Ising model on the sodalite net, with J₁, J₂, J₃, J₄, J₅ and h

The infinite sodalite net has sites (2,1,0), (1,2,0), (2,0,1), (0,2,1), (1,0,2), (0,1,2), repeated with periods (2,2,2), (2,−2,2) and (−2,2,2), with metric R² = x² + y² + z². Each site has a spin σ = ±1, and H = Σ J σᵢσⱼ − Σ h σᵢ, counting each pair once, with couplings labelled by symmetry class.

class | R² | example | pairs per site
1 | 2 | (2,1,0) to (1,2,0) | 2
2 | 4 | (2,−1,0) to (2,1,0) | 1
3 | 6 | (1,2,0) to (2,0,1) | 4
4 | 8 | (2,1,0) to (0,1,2) | 2
5 | 10 | (−2,1,0) to (1,2,0) | 4

Bound the ground-state energy per site, E₀, for (J₁, J₂, J₃, J₄, J₅, h) = (6, 1, 1, −1, −1, 21), (6, 1, 5, 4, 1, 1) and (3, 1, 1, 2, 1, 27).

With spatial averages M = ⟨σ⟩ and C = ⟨σᵢσⱼ⟩, the energy per site is E = 2J₁C₁ + J₂C₂ + 4J₃C₃ + 2J₄C₄ + 4J₅C₅ − hM. An inequality that holds in every state of a small cluster can be averaged over all the cluster's symmetry images. That makes it a linear constraint on these moments in any configuration, periodic or not. Below, a, b, c, … are the values on a cluster's sites, in order, and brackets give the classes of their pairs. Each step adds a constraint that the last optimum violates, and minimizes E again. The steps were picked from a wider search, with the final certificate known.

For (6, 1, 1, −1, −1, 21), E = −21M + 12C₁ + C₂ + 4C₃ − 2C₄ − 4C₅. Term by term, E ≥ −44 at the moments (M, C₁, C₂, C₃, C₄, C₅) = (1, −1, −1, −1, 1, 1).
On the pair a (2,1,0), b (1,2,0) [in class 1], L₁ = ⟨(1−a)(1−b)⟩ = 1 − 2M + C₁ ≥ 0. It was −2 at the last optimum; now linear programming gives E ≥ −23 at (0, −1, −1, −1, 1, 1).
On the 4-site cluster a (2,−1,0), b (2,1,0), c (1,2,0), d (3,2,0) [bc, bd in class 1; ab, cd in 2; ac, ad in 5], ⟨(b+c+d−a−1)²⟩ = 5 − 4M + 4C₁ − 4C₅ ≥ 1, as the sum is odd, so L₂ = 1 − M + C₁ − C₅ ≥ 0. It was −1; now E ≥ −20 at (1, 1, −1, −1, 1, 1).
On (1,2,0), (2,0,1) [in class 3], L₃ = ⟨(1−a)(1−b)⟩ = 1 − 2M + C₃ ≥ 0. It was −2; now E ≥ −19 at (0, −1, −1, −1, 1, 0).
On the tetrahedron a (1,−2,0), b (2,1,0), c (2,0,1), d (1,0,2) [bc, cd in 1; ac, bd in 3; ad in 4; ab in 5], ⟨(b+c+d−a−1)²⟩ = 5 − 4M + 4C₁ − 2C₄ − 2C₅ ≥ 1, so L₄ = 2 − 2M + 2C₁ − C₄ − C₅ ≥ 0. It was −1; now E ≥ −17 at (0, −1, −1, −1, 0, 0).
On a (2,0,−1), b (2,1,0), c (1,2,0), d (3,2,0), e (2,0,1) [ab, bc, bd, be in 1; ae, cd in 2; ac, ad, ce, de in 3], ⟨(a+b+c+d+e−2)²⟩ = 9 − 20M + 8C₁ + 4C₂ + 8C₃ ≥ 1, so L₅ = 2 − 5M + 2C₁ + C₂ + 2C₃ ≥ 0. It was −3; now E ≥ −40/3 at (1/3, −1/3, 1, −1/3, 1/3, 1/3).
On the regular hexagon a (2,1,0), b (1,2,0), c (2,0,1), d (0,2,1), e (1,0,2), f (0,1,2) [ab, ac, bd, ce, df, ef in 1; ad, ae, bc, bf, cf, de in 3; af, be, cd in 4], ⟨(a+b+c+d+e+f−3)²⟩ = 15 − 36M + 12C₁ + 12C₃ + 6C₄ ≥ 1, so L₆ = 7 − 18M + 6C₁ + 6C₃ + 3C₄ ≥ 0. It was −2; now E ≥ −116/9 at (5/9, 1/9, 1/3, 1/9, 5/9, 5/9).
The certificate is E + 116/9 = 2L₁ + (4/3)L₂ + (2/3)L₃ + (8/3)L₄ + L₅ + (2/9)L₆, in which no term is negative. From above, a search of periodic cells suggests σ = −1 only where 9x − 3y + 2z ≡ 0, 3, 12, 21 mod 24 (36-site cell). Per cell 32 of 72, 12 of 36, 64 of 144, 16 of 72 and 32 of 144 pairs are antiparallel, which matches the optimum, so E₀ = −116/9.
Relative to the ordering energy (a uniformly random configuration’s energy minus this one’s), 116/9, the gap went 241%, 78%, 55%, 47%, 32%, 3.4%, 0, and dropping one constraint reopens it to 6.9% (L₁), 3.4% (L₂), 3.4% (L₃), 16% (L₄), 10% (L₅) or 3.4% (L₆). As C₂ = 1/3 + L₁ + L₂ − L₄ + L₅ − (1/3)L₆, any configuration within ε of E₀ has 1/3 − (3/2)ε ≤ C₂ ≤ 1/3 + ε.

For (6, 1, 5, 4, 1, 1), E = −M + 12C₁ + C₂ + 20C₃ + 8C₄ + 4C₅. With L₁ to L₆, E ≥ −222/5 at (−3/5, −1, −1, −1, −1, −1).
On (1,2,0), (2,0,1), (0,1,2) [all pairs in class 3], (a+b+c)² ≥ 1 gives L₇ = 1 + 3C₃ ≥ 0. It was −2; now E ≥ −94/3 at (−1/3, −1, −1, −1/3, −1, −1).
On (1,−2,0), (2,1,0), (1,0,2) [bc in 3; ac in 4; ab in 5], (a+b+c)² ≥ 1 gives L₈ = 1 + C₃ + C₄ + C₅ ≥ 0. It was −4/3; now E ≥ −26 at (−1/3, −1, −1, −1/3, −1, 1/3).
On a (2,1,0), b (1,2,0), c (2,0,1), d (0,2,1), e (1,0,2) [ab, ac, bd, ce in 1; ad, ae, bc, de in 3; be, cd in 4], ⟨(a+b+c+d+e)²⟩ = 5 + 8C₁ + 8C₃ + 4C₄ ≥ 1, so L₉ = 1 + 2C₁ + 2C₃ + C₄ ≥ 0. It was −8/3; now E ≥ −194/15 at (−1/15, −1/3, −1, −1/3, 1/3, −1).
On a (1,0,−2), b (1,−2,0), c (2,1,0), d (2,0,1) [cd in 1; ac, bd in 3; ab in 4; ad, bc in 5], ⟨(a+b+c+d−1)²⟩ = 5 − 8M + 2C₁ + 4C₃ + 2C₄ + 4C₅ ≥ 1, so L₁₀ = 2 − 4M + C₁ + 2C₃ + C₄ + 2C₅ ≥ 0. It was −2/5; now E ≥ −77/6 at (−1/6, −1/3, −1, −1/3, 1/3, −1).
On a (1,0,−2), b (2,0,−1), c (1,−2,0), d (2,−1,0), e (2,1,0), f (1,2,0), g (2,0,1), k (0,2,1), l (1,0,2), add these lines, whose means follow the arrows:
  4(ef + gl) + 3(dg + eg + fk) + ab + bd + be + cd → 21C₁
  3de + bg → 4C₂
  9kl + 4(dl + el + fg) + 3(ad + ae + ek) + 2(bc + bf) + cg → 35C₃
  5fl + 4af + 3gk + 2cl + ac → 15C₄
  4df + 3ag + 2bl + ce → 10C₅
  3dk − 3ak → 0, in a further class 7, with R² = 14
  2cf − 2al → 0, in a further class 8, with R² = 16
Over 2⁹ states the least sum is −19, so L₁₁ = 19 + 21C₁ + 4C₂ + 35C₃ + 15C₄ + 10C₅ ≥ 0. It was −26/3; now E ≥ −117/11 at (−4/33, −3/11, 1, −1/3, 7/33, −29/33).
On (2,−1,0), (2,1,0), (1,2,0) [bc in 1; ab in 2; ac in 5], (a−b+c)² ≥ 1 gives L₁₂ = 1 − C₁ − C₂ + C₅ ≥ 0. It was −20/33; now E ≥ −95/9 at (0, −1/9, 5/9, −1/3, −1/9, −5/9).
The certificate is E + 95/9 = (187/180)L₇ + (8/15)L₈ + (89/30)L₉ + (1/4)L₁₀ + (17/60)L₁₁ + (2/15)L₁₂. Take σ = −1 only at (1,2,−4), (3,2,−4), (2,0,−3), (1,0,−2), (3,0,−2), (2,0,−1), (1,2,0), (3,2,0), (0,2,1), (0,1,2), (0,3,2), (2,0,3), (2,1,4), (2,3,4), (2,0,5), (0,1,6), (0,3,6), (0,2,7), with periods (4,0,0), (0,4,0), (0,0,12) (36-site cell). Per cell 40 of 72, 8 of 36, 96 of 144, 40 of 72 and 112 of 144 pairs are antiparallel, which matches the optimum, so E₀ = −95/9.
Relative to the ordering energy, 95/9, the gap went 321%, 197%, 146%, 23%, 22%, 0.77%, 0, and dropping one constraint reopens it to 17% (L₇), 2.4% (L₈), 23% (L₉), 2.1% (L₁₀), 22% (L₁₁) or 0.77% (L₁₂). The simpler choice of σ = −1 only at (1,0,−2), (3,0,−2), (2,0,−1), (1,2,0), (3,2,0), (0,2,1), (0,1,2), (0,3,2), (2,0,3), (2,1,4), (2,3,4), (2,0,5), with periods (4,0,0), (0,4,0), (0,0,8) (24-site cell) has moments (0, 0, 2/3, −1/3, −1/3, −1/3), so the certificate's nonzero terms are L₁₀ = 1/3 and L₁₁ = 5/3, and it lies (1/4)·(1/3) + (17/60)·(5/3) = 5/9 above the lower bound.

For (3, 1, 1, 2, 1, 27), E = −27M + 6C₁ + C₂ + 4C₃ + 4C₄ + 4C₅. With L₁ to L₁₂, E ≥ −62/3 at (1, 1, −1, 1, −1/3, −1/3).
On (−2,1,0), (1,2,0) [in class 5], L₁₃ = ⟨(1−a)(1−b)⟩ = 1 − 2M + C₅ ≥ 0. It was −4/3; now E ≥ −143/9 at (8/9, 1, −1, 1, −1, 7/9).
On (2,1,0), (0,1,2) [in class 4], L₁₄ = ⟨(1−a)(1−b)⟩ = 1 − 2M + C₄ ≥ 0. It was −16/9; now E ≥ −38/3 at (1/3, −1/3, −1/3, 1/3, −1/3, −1/3).
On a (2,0,−1), b (2,−1,0), c (2,1,0), d (1,2,0), e (2,0,1), f (1,0,2) [ab, ac, be, cd, ce, ef in 1; ae, bc in 2; ad, bf, cf, de in 3; df in 4; af, bd in 5], ⟨(a+b+c+d+e+f−3)²⟩ = 15 − 36M + 12C₁ + 4C₂ + 8C₃ + 2C₄ + 4C₅ ≥ 1, so L₁₅ = 7 − 18M + 6C₁ + 2C₂ + 4C₃ + C₄ + 2C₅ ≥ 0. It was −4/3; now E ≥ −12 at (1/3, −1/3, 1/3, 1/3, −1/3, −1/3).
On a (2,0,−1), b (2,−1,0), c (2,1,0), d (1,2,0), e (3,2,0), f (2,0,1), g (0,2,1), k (1,0,2), l (3,0,2), m (0,1,2), add:
  −3(g + m) − 5(c + d + e + f + k + l) − 6(a + b) → −48M
  2(ab + ac + bf) + cd + ce + cf + dg + fk + fl + gm + km → 14C₁
  af + bc + de + kl → 4C₂
  ad + ae + bk + bl + ck + cl + df + ef → 8C₃
  cm + dk + el + fg → 4C₄
  2(ak + al + bd + be) + eg + lm → 10C₅
  dl + ek − (ag + bm) → 0, in a further class 6, with R² = 12
Over 2¹⁰ states the least sum is −20, so L₁₆ = 10 − 24M + 7C₁ + 2C₂ + 4C₃ + 2C₄ + 5C₅ ≥ 0. It was −2/3; now E ≥ −71/6 at (1/2, 0, 1/3, 1/3, 0, 0).
The certificate is E + 71/6 = (3/4)L₁ + (1/3)L₆ + (9/4)L₁₃ + (9/4)L₁₄ + (1/4)L₁₅ + (1/4)L₁₆. Take σ = −1 only at (1,0,−2), (−2,1,0), (2,1,0), (0,2,1), (3,0,2), (0,2,3), with periods (0,4,0), (4,0,4), (4,0,−4) (24-site cell). Per cell 24 of 48, 8 of 24, 32 of 96, 24 of 48 and 48 of 96 pairs are antiparallel, which matches the optimum, so E₀ = −71/6.
Relative to the ordering energy, 71/6, the gap went 75%, 34%, 7.0%, 1.4%, 0, and dropping one constraint reopens it to 2.5% (L₁), 5.6% (L₆), 5.0% (L₁₃), 32% (L₁₄), 1.4% (L₁₅) or 1.4% (L₁₆). For general couplings the multipliers are (4J₁ − 4J₂ − 16J₃ − 4J₄ − 8J₅ + h)/4 on L₁, (2J₃ − J₂)/3 on L₆, (3h − 12J₁ − 4J₂ − 12J₄ − 8J₅)/4 on L₁₃, (2J₂ + 4J₄ + h − 4J₁ − 8J₃ − 8J₅)/4 on L₁₄, (2J₂ + h − 4J₁ − 4J₄ − 8J₅)/4 on L₁₅ and (4J₁ + 4J₄ + 8J₅ − h)/4 on L₁₆. Varying J₄ alone, the proof holds for 7/4 ≤ J₄ ≤ 9/4. Below 7/4 the structure is beaten by σ = −1 only at (2,0,1), with periods (2,2,2), (2,−2,2), (−2,2,2) (6-site cell), with moments (2/3, 1/3, 1/3, 1/3, 1/3, 1/3). Above 9/4 it is beaten by σ = −1 only at (0,1,−2), (0,3,−2), (1,2,0), (3,2,0), (−2,0,1), (0,1,2), (0,3,2), (2,0,3), with periods (0,4,0), (4,0,4), (4,0,−4) (24-site cell), with moments (1/3, −1/3, 2/3, 1/3, −1/3, −1/3).

The searches whose results were kept took 0.5 s.